Order of two Bloch levels at H in a body-centred cubic lattice with space group Im3̄m

A particle in the infinite continuum has H = −∇² + V, with

V = −0.1 C₁
C₁ = cos(x + y) + cos(x − y) + cyclic

Lengths are in units of a/2π and energies of (2πħ/a)²/2m, for a cube of side a. Reciprocal vectors G = (h, j, l) have integer entries with h + j + l even, and |G|² = h² + j² + l².

At Bloch vector k = (1, 0, 0), sector A is even under (x, y, z) → (−x, y, z) and (x, −y, z), and odd under (x, z, y). Sector B is even under (−x, y, z), (−y, −x, z) and (z, y, x). Bound their lowest levels, E_A and E_B, and Δ = E_B − E_A. “+ cyclic” adds the two images, under x → y → z → x, of all the terms before it in its sum.

Bounds are rounded outwards (lower ones down, upper ones up). Percentages and bounds on Δ come from the printed numbers.

Term by term, V ≥ v = −(0.1×6) = −0.6.

Sector A has symmetrized waves of kinetic energy 1, 5, 5, …, of which eight are needed.

function | kinetic energy t | mean square
f₁ = cos y − cos z | 1 | 1
f₂ = cos 2x cos y − cos 2x cos z | 5 | 1/2
f₃ = cos x cos 2y − cos x cos 2z | 5 | 1/2
f₄ = cos 2y cos z − cos y cos 2z | 5 | 1/2
f₅ = cos 2x cos 2y cos z − cos 2x cos y cos 2z | 9 | 1/4
f₆ = cos 3y − cos 3z | 9 | 1
f₇ = cos x cos 3y cos z − cos x cos y cos 3z | 11 | 1/4
f₈ = cos 2x cos 3y − cos 2x cos 3z | 13 | 1/2

C₁f₁ = −f₁ + f₃ + f₄
Vf₁ = 0.1 f₁ − 0.1 f₃ − 0.1 f₄
C₁f₃ = (1/2) f₁ + (1/2) f₂ + f₄ + f₅ + (1/2) f₆ + f₇ + (1/2) f₈
Vf₃ = −0.05 f₁ − 0.05 f₂ − 0.1 f₄ − 0.1 f₅ − 0.05 f₆ − 0.1 f₇ − 0.05 f₈

So f₁ has energy θ = 1 + 0.1 = 1.1, and squared couplings (after normalization) w₃ = 0.1²/2 = 0.005 and w₄ = 0.1²/2 = 0.005. Orthogonal to f₁ and f₃, H ≥ t + v ≥ 5 − 0.6 = 4.4. So E = 1.0971 is a lower bound if the Schur complement of H − E on f₁ and f₃ is nonnegative. Each other function lowers that by at most the product of its couplings over t + v − E, which leaves [[a, b], [b, c]], with
a = 0.0029 − 0.005/3.3029 ≥ 0.00138
c = 1.95145 − 0.00625/3.3029 − 0.005/7.3029 − 0.0025/9.3029 − 0.00125/11.3029 ≥ 1.94849
|b| = |−0.05 − 0.005/3.3029| ≤ 0.05152
As a > 0 and ac ≥ b², E_A ≥ 1.0971. From above, f₁ + u f₃ has energy (1.1 − 0.1 u + 2.5 u²)/(1 + 0.5 u²), and u = 0.026 gives E_A ≤ 1.0988.

Sector B starts at t = 1, 3, 5, …, of which four are needed.

function | t | mean square
g₁ = cos x + cos y + cos z | 1 | 3/2
g₂ = cos x cos y cos z | 3 | 1/8
g₃ = cos 2x cos y + cos 2x cos z + cyclic | 5 | 3/2
g₄ = cos 2x cos 2y cos z + cyclic | 9 | 3/8

C₁g₁ = 2 g₁ + 6 g₂ + g₃
Vg₁ = −0.2 g₁ − 0.6 g₂ − 0.1 g₃
C₁g₂ = (1/2) g₁ + (1/2) g₃ + (1/2) g₄
Vg₂ = −0.05 g₁ − 0.05 g₃ − 0.05 g₄

Here θ = 1 − 0.2 = 0.8, and w₂ = 0.6²/12 = 0.03 and w₃ = 0.1² = 0.01. Keeping g₁ and g₂, with E = 0.7828 below 5 − 0.6:
a = 0.0172 − 0.01/3.6172 ≥ 0.01443
c = 5543/30000 − 0.0025/3.6172 − 0.000625/7.6172 ≥ 0.18399
|b| = |−0.05 − 0.005/3.6172| ≤ 0.05139
As a > 0 and ac ≥ b², E_B ≥ 0.7828. From above, g₁ + u g₂ has energy (0.8 − 0.1 u + 0.25 u²)/(1 + (1/12) u²), and u = 0.27 gives E_B ≤ 0.7865.

So far −0.316 ≤ Δ ≤ −0.3106, which already puts B lower. Now let P project on a sector's n functions of least kinetic energy, listed above or not. Ritz's upper bound ignores the rest. Schur's lower bound keeps the couplings to them, but lowers V to −0.6 among them. Aronszajn's lowers W = V + 0.6 ≥ 0 to WP(PWP)⁻¹PW, and also bounds the second level, which Temple's inequality needs.

sector | n | Ritz (upper) | Schur | Aronszajn | Temple | (upper − best lower)/splitting | time
A | 1 | 1.1000 | 1.0969 | 1.0969 | 1.0969 | 0.99% | 4 ms
A | 4 | 1.0973871 | 1.0973850 | 1.0973850 | 1.0973825 | 0.00067% | 4 ms
A | 10 | 1.09738514 | 1.09738513 | 1.09738513 | 1.09738513 | 3.2×10⁻⁶% | 4 ms
B | 1 | 0.800 | 0.778 | 0.779 | 0.776 | 6.7% | 5 ms
B | 3 | 0.783287 | 0.783271 | 0.783272 | 0.783235 | 0.0048% | 5 ms
B | 7 | 0.78327262 | 0.78327261 | 0.78327261 | 0.78327260 | 3.2×10⁻⁶% | 6 ms

Hence −0.31411253 ≤ Δ ≤ −0.31411251, and B is lower. Among all the levels at this k (uncertified), E_A is shared by bands 5 and 6 and E_B is band 1.

First-order perturbation theory gives Δ = −0.3. Second order gives 1.1 − 0.01/4 ≈ 1.09750 for A, which is provably too high, by about 0.037% of |Δ|. For B it gives 0.8 − 0.03/2 − 0.01/4 ≈ 0.78250, which is provably too low, by about 0.25% of |Δ|.

Against E_B ≈ 0.78327261, at n = 3 the Ritz value, 0.78328627, is 0.00001366 too high and the Schur bound, 0.78327184, is 0.00000077 too low. The omitted part of the state has mean kinetic energy 9.1 and mean potential −0.17 (uncertified), where the bound assumes −0.6. Giving every omitted function the least of their kinetic energies, 9, makes the Schur bound 0.78327153, which multiplies its error by 1.4.